Frustrating spins 1/2 on a truncated tetrahedron

All 12 sites have spin s = 1/2. H = Σ J Sᵢ·Sⱼ over 18 bonds:
J = 3 on 1–11, 1–12, 2–3, 2–4, 5–7, 6–7, 8–9, 8–10
J = −1 on 3–9, 4–5, 6–12, 10–11
J = x on 1–2, 3–4, 5–6, 7–8, 9–10, 11–12
As x rises from 0, bound the first point x* at which the ground state's total spin changes.

Bounds are rounded outwards (lower ones down, upper ones up), and the intercepts and slopes of the states' lines are rounded up. Percentages come from the printed bounds.

Write H = A + xB. For x ≤ 0, Lieb–Mattis applies to the sublattices {1,2,7,8} and {3,4,5,6,9,10,11,12}, of spins 4×1/2 = 2 and 8×1/2 = 4, so S = 2. Let E be the lowest energy with S = 2, and F that of the other 6 sectors. Certified diagonalization (<0.1 s) gives, at x = 0:
S | multiplets | energy ≥ | slope ⟨B⟩ ≤
0 | 132 | −12.154 | 0.795
1 | 297 | −12.145 | 0.913
2 | 275 | −12.518 | 1.077
3 | 154 | −8.265 | 1.297
4 | 54 | −3.933 | 1.404
5 | 11 | 0.499 | 1.501
The one sector left out has energy ≥ 4.999.

Split B into solvable pieces:
  S₁·S₂ ≥ −(1/2)×(1/2 + 1) = −0.75; likewise S₇·S₈
  S₃·S₄ ≥ −(1/2)×(1/2 + 1) = −0.75; likewise S₅·S₆, S₉·S₁₀ and S₁₁·S₁₂
So B ≥ −2×0.75 − 4×0.75 = −4.5. By Weyl, F ≥ −12.154 − 4.5x while E's state at x = 0 gives E ≤ −12.517 + 1.077x, so x* ≥ 0.363/5.577 ≥ 0.0650.

E and F are concave, so they lie above their chords and below their states' lines ⟨A⟩ + x⟨B⟩. The spin holds while one of E's lines is under F's chords, and has changed once one of F's lines is under E's chords. A coarse scan first finds the spin changed at x = 1.5, so start there.
x = 1.5: E ≥ −11.031 with line −12.368 + 0.892x, and F ≥ −11.125 (S = 0) with line −11.948 + 0.55x.
  −12.368 + 0.892x minus F's chord is −0.214 at 0 and 0.095 at 1.5, so x* ≥ 1.5×0.214/0.309 ≥ 1.03.
  −11.948 + 0.55x minus E's chord is 0.57 at 0 and −0.092 at 1.5, so x* ≤ 1.5×0.57/0.662 ≤ 1.30.
x = 1.2: E ≥ −11.305 with line −12.428 + 0.937x, and F ≥ −11.3 (S = 0) with line −12.038 + 0.617x.
  [0, 1.2] is safe: at worst, at 1.2, −11.303 < −11.300.
  −12.428 + 0.937x minus F's chord is −0.0036 at 1.2 and 0.1025 at 1.5, so x* ≥ 1.2 + 0.3×0.0036/0.1061 ≥ 1.210.
  −12.038 + 0.617x minus E's chord is 0.0074 at 1.2 and −0.0815 at 1.5, so x* ≤ 1.2 + 0.3×0.0074/0.0889 ≤ 1.225.
x = 1.23: E ≥ −11.2767 with line −12.4231 + 0.9322x, and F ≥ −11.281 (S = 0) with line −12.0313 + 0.6102x.
  −12.4231 + 0.9322x minus F's chord is −0.00446 at 1.2 and 0.004506 at 1.23, so x* ≥ 1.2 + 0.03×0.00446/0.008966 ≥ 1.2149.
  −12.0313 + 0.6102x minus E's chord is 0.00594 at 1.2 and −0.004054 at 1.23, so x* ≤ 1.2 + 0.03×0.00594/0.009994 ≤ 1.2179.

So 1.2149 ≤ x* ≤ 1.2179. The width is 0.25% of the lower end, and Weyl's bound reached 5.4% of that end. To first order in x, S = 0 would cross at (−12.154 + 12.518)/(1.077 − 0.795) ≈ 1.29. Classical spins start to cant near 0.539. Further diagonalization finds a ground state with S = 0 at x = 1.23, 1.5, 2, 3, 5 and 10.